A Schur complement for hard-core bosons on a ring of seven sites

The bonds ⟨ij⟩ are 1–2, 1–7, 2–3, 3–4, 4–5, 5–6, 6–7. N bosons, at most one to a site, have H = Σ [V nᵢnⱼ − t(bᵢ†bⱼ + bⱼ†bᵢ)]. Enclose the lowest eigenvalue E₀ for
  (a) N = 3; t = 1; V = 2
  (b) N = 3; t = 2; V = 1
  (c) N = 3; t = 1; V = 4
  (d) N = 3; t = 1; V = 1

Bounds, including intermediate ones, are rounded outwards (lower ones down, upper ones up). Percentages come from the rounded numbers as printed.

(a) No off-diagonal element is positive, so by Perron–Frobenius some ground state is nonnegative and has every symmetry. Up to the site permutations (1 2 3 4 5 6 7) and (1 2)(3 7)(4 6), the amplitudes (with their weights) are ψ₁ on 1110000 (7), ψ₂ on 1101000 (14), ψ₃ on 1100100 (7), ψ₄ on 1010100 (7). The weight w counts the configurations that share an amplitude. H is symmetric for the squared norm Σ wψ², and ⟨H⟩ = Σ wψ(Hψ)/Σ wψ². On the amplitudes, H acts as
  (Hψ)₁ = 4ψ₁ − 2ψ₂
  (Hψ)₂ = −ψ₁ + ψ₂ − ψ₃ − ψ₄
  (Hψ)₃ = −2ψ₂ + 2ψ₃ − 2ψ₄
  (Hψ)₄ = −2ψ₂ − 2ψ₃ − 2ψ₄

Single out ψ₄, which has the lowest diagonal entry. Call its index a, and write Hₐₖ for the coefficient of ψₖ in (Hψ)ₐ. The block Q of the other amplitudes has no positive off-diagonal element. So for any positive vector u, it exceeds the diagonal matrix of the ratios dₖ = (Qu)ₖ/uₖ by a sum of squares. Eliminating those amplitudes then proves H ≥ E, if E is below every dₖ and Σₖ HₐₖHₖₐ/(dₖ − E) ≤ Hₐₐ − E. With u = (1, …, 1) the ratios are 2, −1, 0, and E = −3.78 passes:
  2/(−1 + 3.78) + 4/(0 + 3.78) ≤ 1.7777 ≤ −2 + 3.78 = 1.78.

With u = (1, 3, 4) the ratios are −2, −2/3, 1/2, and E = −3.64 passes:
  2/(−2/3 + 3.64) + 4/(1/2 + 3.64) ≤ 1.6389 ≤ −2 + 3.64 = 1.64.

For an upper bound, ψ = (1, 4, 6, 12) has Hψ = (−4, −15, −20, −44) and ⟨H⟩ = (−28 − 840 − 840 − 3696)/(7 + 224 + 252 + 1008) = −772/213 ≤ −3.6244. Second-order perturbation theory, Hₐₐ − Σₖ HₐₖHₖₐ/(Hₖₖ − Hₐₐ), gives −2 − 2/3 − 1 ≈ −3.667, provably too low.

Hence −3.64 ≤ E₀ ≤ −3.6244, a gap of 0.43% of the trial energy's depth below the best unsymmetrized configuration (at 0). Numerically (uncertified) E₀ ≈ −3.6272, so the lower bound has 82% of the slack.

(b) Now
  (Hψ)₁ = 2ψ₁ − 4ψ₂
  (Hψ)₂ = −2ψ₁ − ψ₂ − 2ψ₃ − 2ψ₄
  (Hψ)₃ = −4ψ₂ + ψ₃ − 4ψ₄
  (Hψ)₄ = −4ψ₂ − 4ψ₃ − 4ψ₄

Single out ψ₄. With u = (1, …, 1) the ratios are −2, −5, −3, and E = −8.84 passes:
  8/(−5 + 8.84) + 16/(−3 + 8.84) ≤ 4.8231 ≤ −4 + 8.84 = 4.84.

With u = (2, 4, 5) the ratios are −6, −9/2, −11/5, and E = −8.53 passes:
  8/(−9/2 + 8.53) + 16/(−11/5 + 8.53) ≤ 4.5128 ≤ −4 + 8.53 = 4.53.

For an upper bound, ψ = (2, 5, 6, 10) has Hψ = (−16, −41, −54, −84) and ⟨H⟩ = (−224 − 2870 − 2268 − 5880)/(28 + 350 + 252 + 700) = −803/95 ≤ −8.4526. Second-order perturbation theory gives −4 − 8/3 − 16/5 ≈ −9.867, provably too low.

Hence −8.53 ≤ E₀ ≤ −8.4526, a gap of 0.92% of the trial energy's depth below the best unsymmetrized configuration (at 0). Numerically E₀ ≈ −8.4600, so the lower bound has 90% of the slack.

(c) Now
  (Hψ)₁ = 8ψ₁ − 2ψ₂
  (Hψ)₂ = −ψ₁ + 3ψ₂ − ψ₃ − ψ₄
  (Hψ)₃ = −2ψ₂ + 4ψ₃ − 2ψ₄
  (Hψ)₄ = −2ψ₂ − 2ψ₃ − 2ψ₄

Single out ψ₄. With u = (1, …, 1) the ratios are 6, 1, 2, and E = −3.24 passes:
  2/(1 + 3.24) + 4/(2 + 3.24) ≤ 1.2351 ≤ −2 + 3.24 = 1.24.

With u = (1, 2, 3) the ratios are 4, 1, 8/3, and E = −3.17 passes:
  2/(1 + 3.17) + 4/(8/3 + 3.17) ≤ 1.1650 ≤ −2 + 3.17 = 1.17.

For an upper bound, ψ = (1, 4, 6, 18) has Hψ = (0, −13, −20, −56) and ⟨H⟩ = (−728 − 840 − 7056)/(7 + 224 + 252 + 2268) = −1232/393 ≤ −3.1348. Second-order perturbation theory gives −2 − 2/5 − 2/3 ≈ −3.067, provably too high.

Hence −3.17 ≤ E₀ ≤ −3.1348, a gap of 1.1% of the trial energy's depth below the best unsymmetrized configuration (at 0). Numerically E₀ ≈ −3.1377, so the lower bound has 92% of the slack.

(d) Now
  (Hψ)₁ = 2ψ₁ − 2ψ₂
  (Hψ)₂ = −ψ₁ − ψ₃ − ψ₄
  (Hψ)₃ = −2ψ₂ + ψ₃ − 2ψ₄
  (Hψ)₄ = −2ψ₂ − 2ψ₃ − 2ψ₄

Single out ψ₄. With u = (1, …, 1) the ratios are 0, −2, −1, and E = −4.18 passes:
  2/(−2 + 4.18) + 4/(−1 + 4.18) ≤ 2.1753 ≤ −2 + 4.18 = 2.18.

For an upper bound, ψ = (1, 3, 4, 7) has Hψ = (−4, −12, −16, −28) and ⟨H⟩ = (−28 − 504 − 448 − 1372)/(7 + 126 + 112 + 343) = −4. Second-order perturbation theory gives −2 − 1 − 4/3 ≈ −4.333, provably too low.

Hence −4.18 ≤ E₀ ≤ −4, a gap of 4.5% of the trial energy's depth below the best unsymmetrized configuration (at 0). Numerically E₀ ≈ −4.0000, so the lower bound has all of the slack.